Two-sided bounds on the three lowest P° levels of charges −1, −1/2, +2 with masses 1, 3, ∞

Particles 1, 2 and 3 have charges −1, −1/2, +2 and masses 1, 3, ∞, and move in continuous space. With ħ = 1,
H = p₁²/2 + p₂²/6 − 2/r₁ − 1/r₂ + 0.5/r₁₂,
where r₁ and r₂ are measured from particle 3.
The P° sector has L = 1 and odd parity. Its continuum starts at E∞ = −2, the 1s energy of the pair (1, 3). Enclose its lowest levels E₁ ≤ E₂ ≤ E₃, relative to the binding energies Bₖ = E∞ − Eₖ.

Bounds and the final ranges are rounded outwards (lower ends down, upper ends up). Gaps, shortfalls and percentages in the text come from the printed numbers, unless stated otherwise.

Dropping the repulsion. Removing the positive term 0.5/r₁₂ lowers every level and leaves the hydrogenic energies −2/n₁² − 1.5/n₂², of which those with both particles above 1s lie in the continuum. So E₁ ≥ −2.37500 (1s2p), E₂ ≥ −2.16667 (1s3p), E₃ ≥ −2.09375 (1s4p) and E₄ ≥ −2.06000 (1s5p). Particle 1's orbital is named first. The radial functions begin 1s ∝ exp(−2r₁), 2p ∝ r₂ exp(−1.5r₂), 3p ∝ r₂(1 − 0.5r₂) exp(−r₂), 4p ∝ r₂(1 − 0.75r₂ + 0.1125r₂²) exp(−0.75r₂) and 5p ∝ r₂(1 − 0.9r₂ + 0.216r₂² − 0.0144r₂³) exp(−0.6r₂).

Bazley's projection. Part of the repulsion can be put back: summed over the lowest j of these states, Cauchy–Schwarz gives 1/r₁₂ ≥ Σ |m⟩(D⁻¹)ₘₙ⟨n| with Dₘₙ = ⟨m|r₁₂|n⟩. For 1s2p, 1s3p, 1s4p and 1s5p,
D ≈ [1.84, −0.549, −0.224, −0.134; −0.549, 4.25, −1.23, −0.499; −0.224, −1.23, 7.71, −2.11; −0.134, −0.499, −2.11, 12.2],
0.5D⁻¹ ≈ [0.287, 0.0431, 0.0174, 0.00792; 0.0431, 0.132, 0.0250, 0.0102; 0.0174, 0.0250, 0.0731, 0.0139; 0.00792, 0.0102, 0.0139, 0.0439],
whose diagonal keeps 82%, 83%, 81% and 75% of their mean repulsions 0.348, 0.159, 0.0904 and 0.0583. Adding such a matrix, unrounded, to the j energies and diagonalizing gives the bounds below, for some of the j tried. States left out keep their energies, and are named in brackets where they set a bound.
j | up to | E₁ ≥ | E₂ ≥ | E₃ ≥ | E₄ ≥
1 | 1s2p | −2.16667 (1s3p) | −2.10389 | −2.09375 (1s4p) | −2.06000 (1s5p)
2 | 1s3p | −2.11250 | −2.09375 (1s4p) | −2.06000 (1s5p) | −2.04167 (1s6p)
3 | 1s4p | −2.11248 | −2.06000 (1s5p) | −2.04659 | −2.04167 (1s6p)
4 | 1s5p | −2.11244 | −2.04667 | −2.04167 (1s6p) | −2.03062 (1s7p)
5 | 1s6p | −2.11242 | −2.04667 | −2.03062 (1s7p) | −2.02547
6 | 1s7p | −2.11240 | −2.04667 | −2.02547 | −2.02344 (1s8p)
7 | 1s8p | −2.11239 | −2.04667 | −2.02547 | −2.01852 (1s9p)
8 | 1s9p | −2.11238 | −2.04667 | −2.02547 | −2.01602
14 | 1s15p | −2.11236 | −2.04666 | −2.02547 | −2.01602

Temple and Lehmann. Take the bound on E₄ as ρ = −2.01602. No level lies between E₃ and ρ, so (H − E₃)(H + 2.01602) ≥ 0. Any ψ with ⟨H⟩ < −2.01602 and variance σ² then gives E₃ ≥ ⟨H⟩ − σ²/(−2.01602 − ⟨H⟩). Temple's bound uses the third Rayleigh–Ritz function, and Lehmann's the function that maximizes the right-hand side, among
ψ = [w₂P(Ω) + w₁P(Ω − 2)] exp(−2r₁ − 0.29r₂) + [w₁P(Ω − 1) + w₂P(Ω − 2)] exp(−0.29r₁ − 3r₂) + [w₂P(Ω − 2) + w₁P(Ω − 3)] exp(−2.3r₁ − 2.3r₂),
where wⱼ = xⱼ + iyⱼ, and each P(n) is any polynomial of degree n in r₁, r₂, r₁₂ (absent for n < 0). For φ = w₂ exp(−2r₁ − 0.29r₂), with θᵢ the angle at particle i,
Hφ/φ ≈ −2.0140 − 0.807/r₂ + 0.5/r₁₂,
[H, r₁₂]φ/φ ≈ −5/(3r₁₂) + 2 cos θ₁ + 0.0967 cos θ₂ + (1/3)w₁/(w₂r₁₂),
so a factor 1 + 0.375r₁₂ cancels φ's pole at r₁₂ = 0. The table gives the Ritz upper bound, that function's variance, the two lower bounds, and the gap from Lehmann to Ritz.
Ω | terms | Ritz | σ² | Temple | Lehmann | gap/B₃ | seconds
1 | 5 | −1.675 | 0.00610 | – | – | – | 0.01
2 | 17 | −2.0215 | 5.32e-4 | −2.119 | −2.0297 | 0.34 | 0.04
3 | 43 | −2.0235 | 5.33e-4 | −2.095 | −2.0256 | 0.087 | 0.1
4 | 89 | −2.0240 | 1.21e-4 | −2.040 | −2.0253 | 0.054 | 0.4
5 | 161 | −2.02411 | 1.30e-5 | −2.0258 | −2.02448 | 0.015 | 1
6 | 265 | −2.024118 | 1.12e-6 | −2.02426 | −2.024162 | 0.0018 | 4
Up to Ω = 1 the Ritz value exceeds −2.01602, so no lower bound is given. Interval arithmetic certifies −2.024162 ≤ E₃ ≤ −2.024118, and the upper bound gives the scale B₃ ≈ 0.02412.

A certificate of 10 terms:
ψ = (1 − 1.2r₂ − 0.015r₁₂ + 0.29r₂² + 0.0039r₂r₁₂ − 0.017r₂³ − 0.00021r₂²r₁₂) w₂ exp(−2r₁ − 0.29r₂) + (−1.1 − 1.1r₂ − 0.71r₁) w₂ exp(−2.3r₁ − 2.3r₂)
has ⟨H⟩ ≈ −2.01926 and σ² ≈ 2.06e-5. Subtracting 2.06e-5/0.00324 gives E₃ ≥ −2.0257, which is 0.066 B₃ short of the upper bound. Refitting without each term in turn, with unrounded coefficients, multiplies the shortfall by 1.1, 1.4, 1.0, 2.1, 1.0, 3.5, 1.1, 1.0, 1.0, 1.0. With so few terms the bound is still weaker than Bazley's −2.02547.

Where the slack in E₃ is. By quadrature, each range of the larger distance holds these shares of the Ritz function's probability and variance:
max(r₁, r₂) | probability at Ω = 4 | σ² at Ω = 2 | σ² at Ω = 4
below 0.2 | < 0.1% | 0.6% | 4.4%
0.2 to 2 | 2.3% | 88.0% | 75.6%
2 to 10 | 13.2% | 9.5% | 16.3%
10 to 40 | 84.4% | 1.9% | 3.5%
above 40 | 0.1% | < 0.1% | 0.2%

Level 2. The lower bound on E₃, rounded down, now serves as ρ = −2.0242, with
ψ = [w₂P(Ω) + w₁P(Ω − 2)] exp(−2r₁ − 0.85r₂) + [w₁P(Ω − 1) + w₂P(Ω − 2)] exp(−0.85r₁ − 3r₂) + [w₂P(Ω − 2) + w₁P(Ω − 3)] exp(−2.3r₁ − 2.3r₂). Its first term has Hφ/φ ≈ −2.1204 − 0.433/r₂ + 0.5/r₁₂.
Ω | terms | Ritz | σ² | Temple | Lehmann | gap/B₂ | seconds
1 | 5 | −2.007 | 0.0213 | – | – | – | 0.01
2 | 17 | −2.0379 | 0.00449 | −2.37 | −2.094 | 1.3 | 0.05
3 | 43 | −2.0425 | 9.55e-4 | −2.095 | −2.0523 | 0.23 | 0.1
4 | 89 | −2.04318 | 1.36e-4 | −2.0504 | −2.04396 | 0.018 | 0.4
5 | 161 | −2.043261 | 1.57e-5 | −2.04409 | −2.043325 | 0.0015 | 1
6 | 265 | −2.0432681 | 1.44e-6 | −2.043344 | −2.0432752 | 1.6e-4 | 4
Up to Ω = 1 the Ritz value exceeds −2.0242, so no lower bound is given. So −2.0432752 ≤ E₂ ≤ −2.0432681, and the upper bound gives the scale B₂ ≈ 0.04327.

A certificate of 9 terms:
ψ = (1 − 0.42r₂ + 0.27r₂² − 0.076r₁r₂ + 0.081r₁r₁₂ − 0.067r₂³ + 0.021r₁r₂² − 0.022r₁r₂r₁₂) w₂ exp(−2r₁ − 0.85r₂) + (0.41r₁₂) w₂ exp(−2.3r₁ − 2.3r₂)
has ⟨H⟩ ≈ −2.0431 and σ² ≈ 3.86e-4. Subtracting 3.86e-4/0.0189 gives E₂ ≥ −2.064, which is 0.48 B₂ short of the upper bound. Refitted without each term in turn, the shortfall grows by factors of 1.7, 1.3, 1.5, 1.4, 1.4, 2.7, 1.4, 1.4, 1.4. With so few terms the bound is still weaker than Bazley's −2.04666.

Uncertified moments of three trial functions for E₂, where a cusp is the mean logarithmic slope of ψ at contact:
function | Ritz, Ω = 2 | Lehmann, Ω = 2 | Ritz, Ω = 6
⟨r₁⟩ | 0.7551 | 0.7507 | 0.7515
⟨r₂⟩ | 6.059 | 6.038 | 7.986
⟨r₁₂⟩ | 6.131 | 6.088 | 8.036
⟨1/r₁₂⟩ | 0.2291 | 0.1801 | 0.1723
cusp in r₁ (Kato's value: −2) | −2.002 | −2.000 | −2.000

Level 1. The lower bound on E₂, rounded down, now serves as ρ = −2.0433, with
ψ = [w₂P(Ω) + w₁P(Ω − 2)] exp(−2r₁ − 1.3r₂) + [w₁P(Ω − 1) + w₂P(Ω − 2)] exp(−1.3r₁ − 3r₂) + [w₂P(Ω − 2) + w₁P(Ω − 3)] exp(−2.3r₁ − 2.3r₂). Its first term has Hφ/φ ≈ −2.2817 − 2/(15r₂) + 0.5/r₁₂.
Ω | terms | Ritz | σ² | Temple | Lehmann | gap/B₁ | seconds
0 | 1 | −2.0606 | 0.0394 | −4.4 | −4.4 | 24 | 0.01
1 | 5 | −2.0920 | 0.00679 | −2.24 | −2.23 | 1.4 | 0.01
2 | 17 | −2.0984 | 0.00151 | −2.126 | −2.1082 | 0.099 | 0.05
3 | 43 | −2.09894 | 1.87e-4 | −2.1024 | −2.1002 | 0.013 | 0.1
4 | 89 | −2.09898 | 1.88e-5 | −2.09932 | −2.09911 | 0.0013 | 0.3
5 | 161 | −2.0989825 | 1.88e-6 | −2.099017 | −2.098997 | 1.5e-4 | 1
6 | 265 | −2.09898265 | 3.05e-7 | −2.0989882 | −2.0989852 | 2.6e-5 | 4
At Ω = 2, by the unrounded values, Lehmann gives up about 4.6e-4 in ⟨H⟩ to cut σ² from 0.00151 to 5.57e-4. So −2.0989852 ≤ E₁ ≤ −2.09898265, and the upper bound gives the scale B₁ ≈ 0.09898.

A certificate of 8 terms:
ψ = (r₂ + 0.22r₁ − 0.2r₁r₂ − 0.055r₁² + 0.14r₁r₁₂ + 0.083r₂³) w₂ exp(−2r₁ − 1.3r₂) + (1.2 + 0.53r₁₂) w₂ exp(−2.3r₁ − 2.3r₂)
has ⟨H⟩ ≈ −2.0976 and σ² ≈ 9.64e-4. Subtracting 9.64e-4/0.0543 gives E₁ ≥ −2.116, which is 0.17 B₁ short of the upper bound. Refitted without each term in turn, the shortfall grows by factors of 4.5, 2.4, 3.3, 1.4, 3.0, 2.5, 3.0, 2.6. With so few terms the bound is still weaker than Bazley's −2.11236.

What mattered for E₁. With the space at Ω = 4 restricted in one way at a time, the unrounded bounds lie this far from the unrounded Ritz value at Ω = 6, in units of B₁:
restriction | terms | Ritz above | Lehmann below
full space | 89 | 2.1e-5 | 0.0012
without exp(−1.3r₁ − 3r₂) | 59 | 1.4e-4 | 0.0049
without exp(−2.3r₁ − 2.3r₂) | 75 | 9.4e-5 | 0.0028
no r₁₂ in P | 46 | 0.012 | 0.23
even powers of r₁₂ in P | 59 | 0.0021 | 0.15
P linear in r₁₂ | 72 | 2.7e-4 | 0.041
P quadratic in r₁₂ | 84 | 3.0e-5 | 0.0037
only the factor w₂ | 55 | 0.0016 | 0.025
exact cusps for each factor and exponential | 51 | 1.4e-4 | 0.0084

Bazley's slack. At j = 14, with an eigenvector of about 0.877 1s2p − 0.478 1s3p − 0.037 1s4p − 0.021 1s5p + …, the bound E₁ ≥ −2.11236 falls short of the best upper bound by 0.14 B₁. By the unrounded bounds, adding the single state 2s2p recovers 4.6% of the shortfall, 2p2s 5.5%, 2s3p 0.063%, 2p3s 0.052%, 2p3d 6.6% and 3s2p 0.39%. These gains needn't add, and these states together recover 16%.

What follows. Far out, particle 2 feels −0.5/r and has reduced mass 3, so B = 0.375/ν² defines an effective quantum number ν. The last 3 columns show how far each lower bound falls short of the best upper one, divided by that level's scale.
k | Bₖ | ν | no repulsion | Bazley | Lehmann
1 | 0.09898265 to 0.09898520 | 1.946 to 1.947 | 2.8 | 0.14 | 2.6e-5
2 | 0.0432681 to 0.0432752 | 2.943 to 2.944 | 2.9 | 0.078 | 1.6e-4
3 | 0.024118 to 0.024162 | 3.939 to 3.944 | 2.9 | 0.056 | 0.0018